Temple's inequality for the transverse-field Ising model on a square

The bonds ⟨ij⟩ are 1–2, 1–4, 2–3, 3–4. With Pauli matrices, H = Σ J ZᵢZⱼ − Σ h Xᵢ. Enclose the lowest eigenvalue E₀ for
  (a) J = 1; h = 2
  (b) J = 1; h = 1
  (c) J = 2; h = 3

Bounds on energies and overlaps are rounded outwards (lower ones down, upper ones up). Percentages come from the rounded numbers as printed.

(a) No off-diagonal element is positive, so by Perron–Frobenius some ground state is nonnegative and has every symmetry. Up to the site permutations (1 2 3 4) and (1 3), and flipping all spins, the amplitudes (with their weights) are ψ₁ on ↑↑↑↑ (2), ψ₂ on ↓↑↑↑ (8), ψ₃ on ↓↓↑↑ (4), ψ₄ on ↓↑↓↑ (2). The weight w counts the configurations that share an amplitude. H is symmetric for the squared norm Σ wψ², and ⟨H⟩ = Σ wψ(Hψ)/Σ wψ². On the amplitudes, H acts as
  (Hψ)₁ = 4ψ₁ − 8ψ₂
  (Hψ)₂ = −2ψ₁ − 4ψ₃ − 2ψ₄
  (Hψ)₃ = −8ψ₂
  (Hψ)₄ = −8ψ₂ − 4ψ₄

Delete row and column 2. What is left maps (1, 1, 1) to (4, 0, −4), so none of its levels is below the smallest entry-by-entry ratio of the second vector to the first (Barta). By interlacing, the second level of these equations is at least β = −4. Then ⟨(H − E₀)(H − β)⟩ ≥ 0 gives E₀ ≥ ⟨H⟩ − σ²/(β − ⟨H⟩), for a state of variance σ² with ⟨H⟩ < β (Temple), while E₀ ≤ ⟨H⟩.

ψ = (1, 2, 2, 4) has Hψ = (−12, −18, −16, −32), and
  ⟨ψ|ψ⟩ = 2 + 32 + 16 + 32 = 82
  ⟨ψ|Hψ⟩ = −24 − 288 − 128 − 256 = −696
  ⟨Hψ|Hψ⟩ = 288 + 2592 + 1024 + 2048 = 5952
So ⟨H⟩ = −696/82 = −348/41 ≤ −8.4878 and σ² = 5952/82 − (696/82)² ≈ 0.5425. In terms of the three sums, Temple's bound is (β⟨ψ|Hψ⟩ − ⟨Hψ|Hψ⟩)/(β⟨ψ|ψ⟩ − ⟨ψ|Hψ⟩), so E₀ ≥ [−4·(−696) − 5952]/[−4·82 + 696] = −198/23 ≥ −8.6087.

ψ = (6, 9, 8, 16) has Hψ = (−48, −76, −72, −136), and
  ⟨ψ|ψ⟩ = 72 + 648 + 256 + 512 = 1488
  ⟨ψ|Hψ⟩ = −576 − 5472 − 2304 − 4352 = −12704
  ⟨Hψ|Hψ⟩ = 4608 + 46208 + 20736 + 36992 = 108544
So ⟨H⟩ = −12704/1488 = −794/93 ≤ −8.5376 and σ² = 108544/1488 − (12704/1488)² ≈ 0.0550. Then E₀ ≥ [−4·(−12704) − 108544]/[−4·1488 + 12704] = −1804/211 ≥ −8.5498. This state's squared overlap with the ground state is at least (β − ⟨H⟩)/(β − E₀) (Eckart), and so by the lower bound at least 0.997.

Hence −8.5498 ≤ E₀ ≤ −8.5376, a gap of 0.27% of the trial energy's depth below the best unsymmetrized configuration (at −4). Numerically (uncertified) E₀ ≈ −8.5431, so the lower bound has 55% of the slack.

(b) Now
  (Hψ)₁ = 4ψ₁ − 4ψ₂
  (Hψ)₂ = −ψ₁ − 2ψ₃ − ψ₄
  (Hψ)₃ = −4ψ₂
  (Hψ)₄ = −4ψ₂ − 4ψ₄

Delete row and column 4. What is left maps (3, 4, 5) to (−4, −13, −16), so β = −13/4.

ψ = (0, 1, 1, 4) has Hψ = (−4, −6, −4, −20), and
  ⟨ψ|ψ⟩ = 8 + 4 + 32 = 44
  ⟨ψ|Hψ⟩ = −48 − 16 − 160 = −224
  ⟨Hψ|Hψ⟩ = 32 + 288 + 64 + 800 = 1184
So ⟨H⟩ = −224/44 = −56/11 ≤ −5.0909 and σ² = 1184/44 − (224/44)² ≈ 0.9917. Then E₀ ≥ [−(13/4)·(−224) − 1184]/[−(13/4)·44 + 224] = −152/27 ≥ −5.6297.

ψ = (2, 5, 4, 16) has Hψ = (−12, −26, −20, −84), and
  ⟨ψ|ψ⟩ = 8 + 200 + 64 + 512 = 784
  ⟨ψ|Hψ⟩ = −48 − 1040 − 320 − 2688 = −4096
  ⟨Hψ|Hψ⟩ = 288 + 5408 + 1600 + 14112 = 21408
So ⟨H⟩ = −4096/784 = −256/49 ≤ −5.2244 and σ² = 21408/784 − (4096/784)² ≈ 0.0108. Then E₀ ≥ [−(13/4)·(−4096) − 21408]/[−(13/4)·784 + 4096] = −2024/387 ≥ −5.2300. This state's squared overlap with the ground state is at least 0.997.

Hence −5.2300 ≤ E₀ ≤ −5.2244, a gap of 0.46% of the trial energy's depth below the best unsymmetrized configuration (at −4). Numerically E₀ ≈ −5.22625, so the lower bound has 67% of the slack.

(c) Now
  (Hψ)₁ = 8ψ₁ − 12ψ₂
  (Hψ)₂ = −3ψ₁ − 6ψ₃ − 3ψ₄
  (Hψ)₃ = −12ψ₂
  (Hψ)₄ = −12ψ₂ − 8ψ₄

Delete row and column 2. What is left maps (1, 1, 1) to (8, 0, −8), so β = −8.

ψ = (1, 2, 2, 4) has Hψ = (−16, −27, −24, −56), and
  ⟨ψ|ψ⟩ = 2 + 32 + 16 + 32 = 82
  ⟨ψ|Hψ⟩ = −32 − 432 − 192 − 448 = −1104
  ⟨Hψ|Hψ⟩ = 512 + 5832 + 2304 + 6272 = 14920
So ⟨H⟩ = −1104/82 = −552/41 ≤ −13.4634 and σ² = 14920/82 − (1104/82)² ≈ 0.6877. Then E₀ ≥ [−8·(−1104) − 14920]/[−8·82 + 1104] = −761/56 ≥ −13.5893.

ψ = (4, 7, 6, 15) has Hψ = (−52, −93, −84, −204), and
  ⟨ψ|ψ⟩ = 32 + 392 + 144 + 450 = 1018
  ⟨ψ|Hψ⟩ = −416 − 5208 − 2016 − 6120 = −13760
  ⟨Hψ|Hψ⟩ = 5408 + 69192 + 28224 + 83232 = 186056
So ⟨H⟩ = −13760/1018 = −6880/509 ≤ −13.5166 and σ² = 186056/1018 − (13760/1018)² ≈ 0.0650. Then E₀ ≥ [−8·(−13760) − 186056]/[−8·1018 + 13760] = −9497/702 ≥ −13.5285. This state's squared overlap with the ground state is at least 0.997.

Hence −13.5285 ≤ E₀ ≤ −13.5166, a gap of 0.22% of the trial energy's depth below the best unsymmetrized configuration (at −8). Numerically E₀ ≈ −13.5200, so the lower bound has 71% of the slack.